A quantum dot of 15 unit cubes in two layers

Layer 1:
· · · A B · ·
C D E F G H ·

Layer 2:
· · · · · · ·
I J K L M N O

Layers are stacked along z, with x to the right and y up the page. Bound the lowest eigenvalue λ of the continuum −∇² in the union of A to O, with ψ = 0 on its surface. How is the kinetic energy shared between the directions?

Bounds, including the ranges in percent, are rounded outwards (lower ones down, upper ones up). Gaps and those ranges come from the printed bounds.

Enlarging the dot lowers λ, so the enclosing 7×2×2 box gives λ ≥ π²(1/49 + 1/4 + 1/4) ≥ 5.136. The ball of the same volume 15, with a radius just under 1.5300, lies lower too (Faber–Krahn), so λ ≥ π²/1.5300² ≥ 4.216. Along a wall-to-wall chord of length ℓ, the kinetic energy is at least π²/ℓ² per unit probability. Summed over the axis-parallel chords through a point, 1/ℓ² is 1/36 + 1/4 + 1/4 = 19/36 in F and G; 1/49 + 1/4 + 1 = 249/196 in I, J, K, L, M and N; 1/36 + 1/4 + 1 = 23/18 in C, D, E and H; 1/4 + 1/4 + 1 = 3/2 in A and B; 1/49 + 1 + 1 = 99/49 in O. So λ ≥ 19π²/36 ≥ 5.208.

A plane section, which costs at least its own lowest level (certified separately), can replace two of the chords. Each cube then pays for its section and for the chord normal to it.

normal | sections and their lower bounds | a cheapest cube | λ ≥
x | AFL, BGM 9.58; CI, DJ, EK, HN 12.33; O 19.73 | L: 9.58 + π²/49 | 9.78
y | CDEFGHIJKLMNO 2.73; AB 12.33 | F: 2.73 + π²/4 | 5.19
z | ABCDEFGH 4.48; IJKLMNO 10.07 | C: 4.48 + π²/4 | 6.94

The inscribed 6×1×2 box CDEFGHIJKLMN gives λ ≤ 23π²/18 ≤ 12.62. A better trial state mixes the normalized ground states of two boxes, each extended by zero: u₁ on CDEFGHIJKLMN (6×1×2, level 12.62) and u₂ on ABFG (2×2×1, level 14.81). Where they overlap, (∫uᵢuⱼ, ∫∇uᵢ·∇uⱼ) is (0.223, 1.17) for u₁u₂. These are rounded to the safe side, and ψ = 2u₁ + u₂ has ∫ψ² ≥ 5.892 and ∫|∇ψ|² ≤ 69.97, so λ ≤ 11.88.

Hersch's method gives each shared face its own number p, and adds p∫ψ² over that face to the energy on one side and −p∫ψ² on the other, which changes nothing in total. Each cube then separates into intervals with these Robin coefficients at their ends (∞ at walls), and λ is at least the lowest cube's level. The table gives each interval's two coefficients and its ground state, with rounded constants and coordinates measured within the cube, and adds up the exact levels, each rounded down.

cube | x ends: ground state | y | z | level ≥
A | (∞, 0): sin(πx/2) | (−1.6, ∞): sinh(1.43(1−y)) | (∞, ∞): sin(πz) | 2.46 − 2.04 + 9.86 = 10.28
B | (0, ∞): cos(πx/2) | (−1.6, ∞): sinh(1.43(1−y)) | (∞, ∞): sin(πz) | 2.46 − 2.04 + 9.86 = 10.28
C | (∞, −1.6): sinh(1.43x) | (∞, ∞): sin(πy) | (∞, 0): sin(πz/2) | −2.04 + 9.86 + 2.46 = 10.28
D | (1.6, −1.4): sinh(1.39x + 1.3) | (∞, ∞): sin(πy) | (∞, −0.1): sin(1.50z) | −1.93 + 9.86 + 2.26 = 10.19
E | (1.4, −1.6): cosh(1.61x + 1.3) | (∞, ∞): sin(πy) | (∞, 0.4): sin(1.79z) | −2.59 + 9.86 + 3.20 = 10.47
F | (1.6, 0): cos(1.01(1−x)) | (∞, 1.6): sin(2.20y) | (∞, 1.2): sin(2.09z) | 1.01 + 4.83 + 4.37 = 10.21
G | (0, 1.8): cos(1.04x) | (∞, 1.6): sin(2.20y) | (∞, 1.1): sin(2.06z) | 1.09 + 4.83 + 4.24 = 10.16
H | (−1.8, ∞): sinh(1.68(1−x)) | (∞, ∞): sin(πy) | (∞, 0.4): sin(1.79z) | −2.82 + 9.86 + 3.20 = 10.24
I | (∞, −1.6): sinh(1.43x) | (∞, ∞): sin(πy) | (0, ∞): cos(πz/2) | −2.04 + 9.86 + 2.46 = 10.28
J | (1.6, −1.5): sinh(1.49x + 1.7) | (∞, ∞): sin(πy) | (0.1, ∞): sin(1.63(1−z)) | −2.24 + 9.86 + 2.66 = 10.28
K | (1.5, −1.1): sinh(1.05x + 0.87) | (∞, ∞): sin(πy) | (−0.4, ∞): sin(1.26(1−z)) | −1.12 + 9.86 + 1.59 = 10.33
L | (1.1, 0.1): cos(0.958x − 0.85) | (∞, ∞): sin(πy) | (−1.2, ∞): sinh(0.790(1−z)) | 0.91 + 9.86 − 0.63 = 10.14
M | (−0.1, 1.2): cos(0.841x + 0.12) | (∞, ∞): sin(πy) | (−1.1, ∞): sinh(0.553(1−z)) | 0.70 + 9.86 − 0.31 = 10.25
N | (−1.2, 3.1): sinh(1.07(1−x) + 0.36) | (∞, ∞): sin(πy) | (−0.4, ∞): sin(1.26(1−z)) | −1.15 + 9.86 + 1.59 = 10.30
O | (−3.1, ∞): sinh(3.09(1−x)) | (∞, ∞): sin(πy) | (∞, ∞): sin(πz) | −9.54 + 9.86 + 9.86 = 10.18

Hence λ ≥ 10.14, set by L, which beats the planes' 9.78. Subdividing tightens this. Each row below uses the optimal p on its grid for the lower bound, and Rayleigh–Ritz with piecewise triquadratic functions for the upper one. Graded parts grow as 1:3:5 from both ends.

parts per side | numbers p | functions | lower | upper | gap/upper | time
1 | 20 | 41 | 10.23 | 11.29 | 9.4% | 9 ms
2 equal | 260 | 603 | 10.47 | 11.11 | 5.8% | 30 ms
4 equal | 2480 | 6167 | 10.73 | 11.03 | 2.7% | 0.4 s
4 graded | 2480 | 6167 | 10.80 | 11.02 | 2.0% | 0.4 s
6 graded | 8820 | 22451 | 10.89 | 11.00 | 1.0% | 4.0 s

Let T be the ground state's kinetic energy along one axis. Multiplying that term by t is the same as dividing lengths along the axis by √t, and the new level is at most 11.00 + (t − 1)T.

axis | t | lower | upper | hence
x | 0.64 | 10.43 | 10.64 | T ≤ 1.59
x | 1.44 | 11.17 | 11.38 | T ≥ 0.386
y | 0.64 | 8.37 | 8.49 | T ≤ 7.31
y | 1.44 | 12.99 | 13.25 | T ≥ 4.52
z | 0.64 | 9.13 | 9.32 | T ≤ 5.20
z | 1.44 | 12.36 | 12.57 | T ≥ 3.09

With 10.89 ≤ λ ≤ 11.00, T is 3% to 15% of λ along x (the best trial state has 8.5%), 41% to 68% of λ along y (the best trial state has 55.1%) and 28% to 48% of λ along z (the best trial state has 36.4%).